The 4sσ level of SiH¹⁴⁺ at R = 0.5 bohr

An electron in ℝ³ has H = −½Δ − 14/r_A − 1/r_B in atomic units, with A and B fixed 0.5 apart. In ξ = (r_A+r_B)/0.5 and η = (r_B−r_A)/0.5, 4sσ has axial angular momentum m = 0, 3 nodes in ξ and no node in η. We enclose the 4sσ eigenvalue E.

Bounds are rounded outwards (lower ones down, upper ones up). Gaps and percentages come from the printed numbers, unless stated otherwise.

At R = 0 the level is the 4s state of charge 15, at −225/32. At large R, 4sσ becomes A's n = 4 parabolic state with n₁ = 3, n₂ = 0, at −49/8.

With E = −8p², 2r_Ar_B(H−E) splits into
X = −∂(ξ²−1)∂ + p²(ξ²−1) − 7.5ξ on ξ > 1 and Y = −∂(1−η²)∂ + p²(1−η²) − 6.5η on |η| < 1.
Let α be X's fourth eigenvalue, and β Y's lowest. Both grow with p, and they cancel at the p of 4sσ. So any p and λ with α ≥ λ ≥ −β prove E ≥ −8p², and the reverse inequalities prove the reverse.

For a lower bound take p = 0.92 and λ = 3.2, and put ν = 7.5/2p = 375/92 and x = 1.84(ξ−1). Expand in Laguerre functions, f = e^(−x/2) Σ cₖLₖ(x). X is the diagonal 3.68(k+1/2) − ν(ν−1) − 7.5, plus D†D with D = x d/dx + x/2 − 283/92. D†D is a sum of squares that link neighbouring k. Dropping the squares that reach k ≥ 6 can only lower X − 3.2. It leaves a diagonal tail ≥ 0.681 and this form, exact in the proof and rounded here:
−21.40c₀² − 17.72c₁² − 14.04c₂² − 10.36c₃² − 6.678c₄² − 2.998c₅² + (3.076c₀ + c₁)² + (2.076c₁ + 2c₂)² + (1.076c₂ + 3c₃)² + (0.07609c₃ + 4c₄)² + (−0.9239c₄ + 5c₅)².
Gaussian elimination, here and below on the exact form, gives the pivots −11.9 (c₀), −11.6 (c₁), −7.40 (c₂), 0.0565 (c₃), 8.53 (c₄), 19.5 (c₅). Each negative one counts an eigenvalue under λ, and with 3 negative pivots, α ≥ 3.2.

On series Σ (2l+1)uₗPₗ(η) of Legendre polynomials, Y + 3.2 has the form Σ [(2l+1)(l²+l−3.3)uₗ² + 6.5(l+1)(uₗ−uₗ₊₁)² + 0.8464(l+1)(l+2)(uₗ−uₗ₊₂)²/(2l+3)]. Dropping the squares that reach l ≥ 4 leaves a tail ≥ 16.7 and this symmetric 4×4 band matrix:
l | diagonal | to l+1 | to l+2 | pivot
0 | 3.764 | −6.5 | −0.5643 | 3.76
1 | 16.62 | −13 | −1.016 | 5.39
2 | 46.56 | −19.5 | – | 10.3
3 | 81.42 | – | – | 33.5
With no negative pivot, β ≥ −3.2 and E ≥ −8(0.92)² ≥ −6.78.

For an upper bound keep every square, but set the coefficients with k ≥ 6 or l ≥ 4 to zero, which can only raise α and β. At p = 0.912, λ = 3 and ν = 625/152, X − 3 gives
−21.47c₀² − 17.82c₁² − 14.18c₂² − 10.53c₃² − 6.879c₄² − 3.231c₅² + (3.112c₀ + c₁)² + (2.112c₁ + 2c₂)² + (1.112c₂ + 3c₃)² + (0.1118c₃ + 4c₄)² + (−0.8882c₄ + 5c₅)² + (−1.888c₅)²,
with pivots −11.8 (c₀), −11.5 (c₁), −7.39 (c₂), −0.0101 (c₃), 29.7 (c₄), 24.7 (c₅), so α < 3. Y + 3 gives Σ [(2l+1)(l²+l−3.5)uₗ² + 6.5(l+1)(uₗ−uₗ₊₁)² + 0.831744(l+1)(l+2)(uₗ−uₗ₊₂)²/(2l+3)], which is about −0.45 at (u₀, u₁, u₂, u₃) = (11, 6, 2, 0). So β < −3 and E < −6.65.

Keeping N Laguerre and L Legendre terms, and tuning p, gives these bounds on E. The spreads are the distances between the two bounds on α, and on β, at the true p.
N | L | α spread | β spread | lower | upper | gap/(−E) | time
0 | 0 | – | – | −14.7 | none | – | 7 ms
5 | 2 | 3 | 3 | −8.33 | −6.41 | 29% | 7 ms
6 | 4 | 0.0002 | 0.05 | −6.720 | −6.698 | 0.33% | 7 ms
6 | 6 | 0.0002 | 5×10⁻⁵ | −6.70027 | −6.70015 | 0.0018% | 7 ms
8 | 8 | 1×10⁻⁵ | 9×10⁻⁹ | −6.7002346 | −6.7002303 | 6.4×10⁻⁵% | 8 ms
10 | 8 | 7×10⁻⁷ | 9×10⁻⁹ | −6.70023378 | −6.70023346 | 4.8×10⁻⁶% | 7 ms
The first row, with no squares, solves 14p + 3.75/p − 14.0625/p² = 14. With long cuts but one whole group of squares omitted, the bound is −11.7 without D†D (75% too low), −8.04 without 6.5(1−η) (20% too low) and −6.86 without p²(1−η²) (2.4% too low).

Uncertified, the eigenfunctions of X and Y for 4sσ have ⟨ξ⟩ = 3.427, ⟨ξ²⟩ = 19.06, ⟨η⟩ = 0.738 and ⟨η²⟩ = 0.605. So ⟨1/r_A⟩ = 4(3.427 + 0.738)/(19.06 − 0.605) = 0.903, ⟨1/r_B⟩ = 4(3.427 − 0.738)/(19.06 − 0.605) = 0.583. Their unrounded values give ⟨−½Δ⟩ = 6.52 and, by the virial theorem, dE/dR = 0.37.

Changing B's charge at R = 0.5, cuts that reach a gap of 0.01% before rounding give:
Z_B | p | N | L | E
0 | 0.88 | 6 | 6 | [−6.1251, −6.1249]
0.25 | 0.89 | 6 | 6 | [−6.2675, −6.2673]
0.5 | 0.90 | 6 | 6 | [−6.4108, −6.4107]
0.75 | 0.91 | 6 | 6 | [−6.5551, −6.5549]
1 | 0.92 | 6 | 6 | [−6.7003, −6.7001]
1.25 | 0.93 | 6 | 6 | [−6.8465, −6.8462]
1.5 | 0.93 | 6 | 6 | [−6.9936, −6.9933]